Barta's bound for the XXZ model on a triangulated polyhedron with 10 vertices

For 10 spins 1/2, H = Σ (−SᵢˣSⱼˣ − SᵢʸSⱼʸ − 0.5 SᵢᶻSⱼᶻ) over 24 bonds: the path 1–2–…–10, 1–4, 1–6, 1–10, 2–4, 2–10, 3–9, 3–10, 4–6, 4–9, 5–7, 5–9, 6–8, 6–10, 7–9, 8–10. Bound the lowest energy E with total Sᶻ = 0, and the step from E to the lowest energy with Sᶻ = 1.

Bounds are rounded outwards (lower ones down, upper ones up) unless marked “about”, and the stars' minima are rounded down. Errors and the step's range come from the printed bounds.

Every exchange element is −1/2, though the graph has odd loops, so E ≥ min Hψ/ψ for any ψ > 0 on the 252 configurations with 5 spins down. If a counts antiparallel bonds, ψ = 1 has Hψ/ψ = −3 − 0.25a. As a is at most 16 and averages 24×2×5×5/(10×9) = 40/3, −7 ≤ E ≤ −6.333.

Take ψ = tᵃ with t = 1.04. Exchanging an antiparallel bond's spins adds −½t^(the change in a) to the diagonal energy. The worst configuration at each a:
a | configurations | down spins of the worst | Hψ/ψ
16 | 42 | {2,3,5,6,8} | 1 − ½(5 + 11t⁻²) ≥ −6.586
14 | 112 | {1,3,4,6,7} | 0.5 − ½(4t² + 8 + 2t⁻²) ≥ −6.588
12 | 72 | {1,3,4,5,6} | −½(2t⁴ + 6t² + 3 + t⁻²) ≥ −6.377
10 | 24 | {1,2,4,5,6} | −0.5 − ½(t⁶ + 4t⁴ + 5t²) ≥ −6.177
8 | 2 | {5…9} | −1 − ½(4t⁴ + 4t²) ≥ −5.503
So E ≥ −6.588. Raising t worsens the row a = 14, and lowering it a = 16. Numerically, those values of a hold 48% and 22% of the true state's weight.

For comparison, a star of d bonds with Sᶻ = m has its lowest level at −Δ/4 − ½√((d+1)²/4 + (Δ² − 1)m²) if |m| ≤ (d − 1)/2, where Δ = −0.5 is the zz coupling. Its polarized states, at Δd/4, lie higher. H is half the sum of the stars of 4 and 6 bonds around every site, with the minima 0.125 − ½√(2.5² − 0.75×0.5²) and 0.125 − ½√(3.5² − 0.75×0.5²), so E ≥ ½(−6×1.107 − 4×1.612) = −6.545.

The eigenvector certifies −6.38257 ≤ E ≤ −6.38256. Barta's and Rayleigh's bounds, each optimized, with parameters counted after symmetry and errors relative to that upper end:
  tᵃ (1 parameter): −6.588 (3.2%) and −6.3756 (0.11%)
  a factor per bond (5 parameters): −6.513 (2.0%) and −6.3801 (0.039%)
  + pairs at distance 2 (9 parameters): −6.394 (0.18%) and −6.38254 (<0.001%)
  + all pairs (9 parameters): −6.394 (0.18%) and −6.38254 (<0.001%)
Rayleigh's best t is about 1.055, and at its unrounded value Barta's bound is about −6.62.

With 4 spins down, such functions give [−6.259, −6.24767]. So by them alone the step lies between −6.259 + 6.38254 = 0.12354 and −6.24767 + 6.394 = 0.14633. That sector's eigenvector certifies [−6.24770, −6.24769], and the two eigenvectors narrow the difference to [0.13486, 0.13488].